Frustrating spins 1 on a polyhedron of 4 triangles and 4 quadrilaterals

All 8 sites have spin s = 1. H = Σ J Sᵢ·Sⱼ over 14 bonds:
J = 4 on 1–2, 1–5, 4–7, 5–6, 6–8, 7–8
J = −1 on 1–6, 3–5, 3–8, 6–7
J = x on 2–3, 2–8, 3–4, 4–5
As x rises from 0, bound the first point x* at which the ground state's total spin changes.

Bounds are rounded outwards (lower ones down, upper ones up), and the intercepts and slopes of the states' lines are rounded up. Percentages come from the printed bounds.

Write H = A + xB. For x ≤ 0, Lieb–Mattis applies to the sublattices {1,6,7} and {2,3,4,5,8}, of spins 3×1 = 3 and 5×1 = 5, so S = 2. Let E be the lowest energy with S = 2, and F that of the other 8 sectors. Certified diagonalization (<0.1 s) gives, at x = 0:
S | multiplets | energy ≥ | slope ⟨B⟩ ≤
0 | 91 | −34.392 | −1.703
1 | 232 | −35.594 | −0.035
2 | 280 | −37.430 | 3.005
3 | 238 | −32.823 | 3.097
4 | 154 | −26.361 | 3.228
5 | 76 | −17.934 | 3.391
The 3 sectors left out have energy ≥ −7.496.

Split B into solvable pieces, with S(…) summing spins:
  S₂·S(3,8) ≥ −1×(2 + 1) = −3; likewise S₄·S(3,5)
So B ≥ −2×3 = −6. By Weyl, F ≥ −35.594 − 6x while E's state at x = 0 gives E ≤ −37.429 + 3.005x, so x* ≥ 1.835/9.005 ≥ 0.203.

E and F are concave, so they lie above their chords and below their states' lines ⟨A⟩ + x⟨B⟩. The spin holds while one of E's lines is under F's chords, and has changed once one of F's lines is under E's chords. A coarse scan first finds the spin changed at x = 1, so start there.
x = 1: E ≥ −34.792 with line −36.913 + 2.122x, and F ≥ −36.361 (S = 0) with line −34.118 − 2.242x.
  −37.429 + 3.005x minus F's chord is −1.835 at 0 and 1.937 at 1, so x* ≥ 1×1.835/3.772 ≥ 0.48.
  −34.118 − 2.242x minus E's chord is 3.312 at 0 and −1.568 at 1, so x* ≤ 1×3.312/4.88 ≤ 0.68.
x = 0.6: E ≥ −35.741 with line −37.292 + 2.587x, and F ≥ −35.7 (S = 1) with line −35.505 − 0.322x.
  [0, 0.6] is safe: at worst, at 0.6, −35.739 < −35.700.
  −37.292 + 2.587x minus F's chord is −0.0398 at 0.6 and 1.656 at 1, so x* ≥ 0.6 + 0.4×0.0398/1.6958 ≥ 0.6093.
  −35.505 − 0.322x minus E's chord is 0.0428 at 0.6 and −1.035 at 1, so x* ≤ 0.6 + 0.4×0.0428/1.0778 ≤ 0.6159.
x = 0.62: E ≥ −35.6888 with line −37.2809 + 2.5681x, and F ≥ −35.7061 (S = 1) with line −35.4997 − 0.3326x.
  −37.2809 + 2.5681x minus F's chord is −0.04004 at 0.6 and 0.017422 at 0.62, so x* ≥ 0.6 + 0.02×0.04004/0.057462 ≥ 0.6139.
  −35.4997 − 0.3326x minus E's chord is 0.04174 at 0.6 and −0.017112 at 0.62, so x* ≤ 0.6 + 0.02×0.04174/0.058852 ≤ 0.6142.

So 0.6139 ≤ x* ≤ 0.6142. The width is 0.049% of the lower end, and Weyl's bound reached 33% of that end. To first order in x, S = 1 would cross at (−35.594 + 37.43)/(3.005 + 0.035) ≈ 0.604. Classical spins start to cant near 0.611. Further diagonalization finds a ground state with S = 1 at x = 0.616; S = 0 at x = 1, 1.5, 2, 3, 5 and 10.